Ground-state conditions on ⟨Z⟩ for the spin-1/2 XXZ model in a field on the square-kagome lattice with the diagonals of its squares, J = (−1, 0.5, 1), Δ = −0.25, h = 0.8

Spins 1/2 with Pauli matrices X, Y, Z sit on the infinite square-kagome lattice with the diagonals of its squares. Its 2D cell has six sites (A1 to A4, B1, B2), and B2(−1,0) is B2 shifted by (−1,0) cells. Each cell's 14 bonds form three symmetry classes:
class 1, J₁ = −1: A1–B1, A1–B2(−1,0), A2–B1(0,−1), A2–B2, A3–B1(0,−1), A3–B2(−1,0), A4–B1, A4–B2 (making a connected net)
class 2, J₂ = 0.5: A1–A3, A1–A4, A2–A3, A2–A4 (making squares)
class 3, J₃ = 1: A1–A2, A3–A4 (diagonals, making dimers)
H = Σ J (XᵢXⱼ + YᵢYⱼ + Δ ZᵢZⱼ) − h Σ Zᵢ counts each bond once, with Δ = −0.25 and h = 0.8. Bound m(B), the mean of ⟨Z⟩ over the B sites, from both sides, for every periodic state that has the least energy per site, e.

Bounds and ranges are rounded outwards (lower ends down, upper ends up). Widths and percentages come from the printed numbers.

Let t₁, t₂, t₃ be the means of ⟨XX + YY⟩ over each class, z₁, z₂, z₃ those of ⟨ZZ⟩ over each class and m(A), m(B) those of ⟨Z⟩ over each letter's sites. Then e = −(4/3)t₁ + (1/3)t₂ + (1/3)t₃ + (1/3)z₁ − (1/12)z₂ − (1/12)z₃ − (8/15)m(A) − (4/15)m(B). Averaged over spin rotations about z, a bond has ⟨XX⟩ = ⟨YY⟩ = t/2. A ground state is stationary, ⟨[H, O]⟩ = 0 for any local O. It is also stable, ⟨P†[H, P]⟩ ≥ 0, as no local operator P can lower its energy (Bratteli–Kishimoto–Robinson). Both conditions are linear in the state, so they survive averaging over symmetries.

Call B1 site 0 and its neighbours A1, A4, A2(0,1), A3(0,1) sites 1 to 4. Then
  [H, X₀]/2i = −0.8 Y₀ + 0.25 Y₀Z₁ + 0.25 Y₀Z₂ + 0.25 Y₀Z₃ + 0.25 Y₀Z₄ + Z₀Y₁ + Z₀Y₂ + Z₀Y₃ + Z₀Y₄
  [H, Y₀]/2i = 0.8 X₀ − 0.25 X₀Z₁ − 0.25 X₀Z₂ − 0.25 X₀Z₃ − 0.25 X₀Z₄ − Z₀X₁ − Z₀X₂ − Z₀X₃ − Z₀X₄
For P = aX₀ + ibY₀, stability reads a²(0.8 m(B) − z₁ + 2t₁) + 2ab(−0.8 + m(A)) + b²(0.8 m(B) − z₁ + 2t₁) ≥ 0 for all real a and b. In particular a = ±b gives 1.6 m(B) − 2z₁ + 4t₁ − 1.6 + 2m(A) ≥ 0 and 1.6 m(B) − 2z₁ + 4t₁ + 1.6 − 2m(A) ≥ 0.

Any state bounds e from above. These repeat a unit along the given cell vectors, perhaps with commuting or disjoint gates on top, so that interval arithmetic can evaluate them on the infinite lattice.
optimized unit | repeated by | e ≤
twelve unentangled spins | (1,1) (1,−1) | −1.3954
twelve spins with 28 commuting gates exp(−iθSᶻSᶻ), one a bond, in local axes | (1,1) (1,−1) | −1.5474
one 12-site cluster | (1,1) (1,−1) | −1.5350
one 12-site cluster joined by two 4-site gates | (1,1) (1,−1) | −1.6139

The matrix ⟨P†Q⟩ over any list of operators is positive semidefinite in every state. A ground state averaged over symmetries keeps its energy, so entries can be equated under translations and 8 point operations, and many vanish or coincide by spin symmetries and time reversal. Optimizing over the remaining entries, or moments, is a semidefinite program, whose dual certificate is verified in interval arithmetic. Lists are centred on A1 and B1, with 1 included, and reach is the sum of an operator's sites' distances from the centre, in bonds. This positivity uses X, Y, Z to reach 3 (72+69); H's own bond strings to reach 3 (54+54); other Pauli strings on bonds to reach 3 (108+108); products of spins two steps apart to reach 2 (99+108). Stability uses X, Y, Z to reach 2 (36+39); bond strings to reach 1 (45+36). The equations come from those short products O of two listed operators whose commutator needs no new moment. Each row minimizes and maximizes m(B), and also e where no trial energy is assumed.
row | constraints | moments | equations | m(B) | width, of the possible 2 | e | seconds for m(B)
1 | positivity, and e at most the unentangled state's | 1487 | 0 | −0.838 to 0.816 | 83% | ≥ −1.7555 | 8
2 | positivity, and e at most the best trial state's | 1487 | 0 | −0.599 to 0.571 | 59% | ≥ −1.7555 | 7
3 | positivity and stationarity, with no trial state | 1487 | 62 | −1.000 to 1.000 | 100% | −1.7529 to 2.2986 | 4
4 | row 3, and stability for P on one site | 1487 | 62 | −0.763 to 1.000 | 88% | −1.7529 to −0.3103 | 5
5 | row 3, and stability for sums of one-site operators | 1487 | 62 | −0.687 to 0.998 | 84% | −1.7529 to −0.4476 | 7
6 | row 5, with bond strings in those sums | 1487 | 62 | −0.501 to 0.761 | 63% | −1.7529 to −0.8135 | 8
7 | row 6 without stationarity | 1487 | 0 | −0.559 to 0.781 | 67% | −1.7555 to −0.8075 | 7
8 | row 6, and e at most the best trial state's | 1487 | 62 | −0.462 to 0.446 | 45% | ≥ −1.7529 | 6
9 | row 8 with longer lists | 3538 | 199 | −0.445 to 0.415 | 43% | ≥ −1.7154 | 56

Row 9 takes H's own bond strings to reach 4 (60+72); other Pauli strings on bonds to reach 4 (120+144); three-spin products to reach 2 (270+162) for positivity and X, Y, Z to reach 3 (72+69) for stability. The trial energy alone (row 2) leaves a window of 1.17, stability and stationarity alone (row 6) leave 1.262, and together (row 8) they leave 0.908. With no wavefunction at all, the conditions prove e ≤ −0.8135, which is weaker than even the unentangled state.

The rows' certificates aren't printed. Row 9 gives the best lower bound on e, and a trial state the best upper one. So −1.7154 ≤ e ≤ −1.6139, which is 0.2185 to 0.3200 below the unentangled state's −1.3954. Diagonalizing 12 sites with periods (1,1) (1,−1) gives an uncertified −1.6807.
The result is −0.445 ≤ m(B) ≤ 0.415, from row 9. The unentangled state has 0.165, and the best trial state has −0.404. Row 8 also bounds other symmetry-averaged means:
mean | proved range
t₁ | 0.676 to 0.993
t₂ | −0.214 to 0.343
t₃ | −1.518 to 0.028
XX on A1–B2 (2 steps apart) | −0.389 to 0.105
XX on A1–A3(0,1) (2 steps apart) | −0.150 to 0.562
XX on A1–B1(−1,0) (3 steps apart) | −0.472 to 0.504

At other fields, row 6 needs no trial state to give:
h | m(B) | e | width of e's range, relative to its lower end
0.2 | −0.564 to 0.645 | −1.6823 to −0.6431 | 62%
0.4 | −0.536 to 0.691 | −1.6945 to −0.6669 | 61%
0.6 | −0.515 to 0.731 | −1.7175 to −0.7214 | 58%
1 | −0.491 to 0.782 | −1.8017 to −0.9519 | 47%
1.2 | −0.485 to 0.791 | −1.8620 to −1.1262 | 40%
1.6 | −0.478 to 0.780 | −2.0036 to −1.5073 | 25%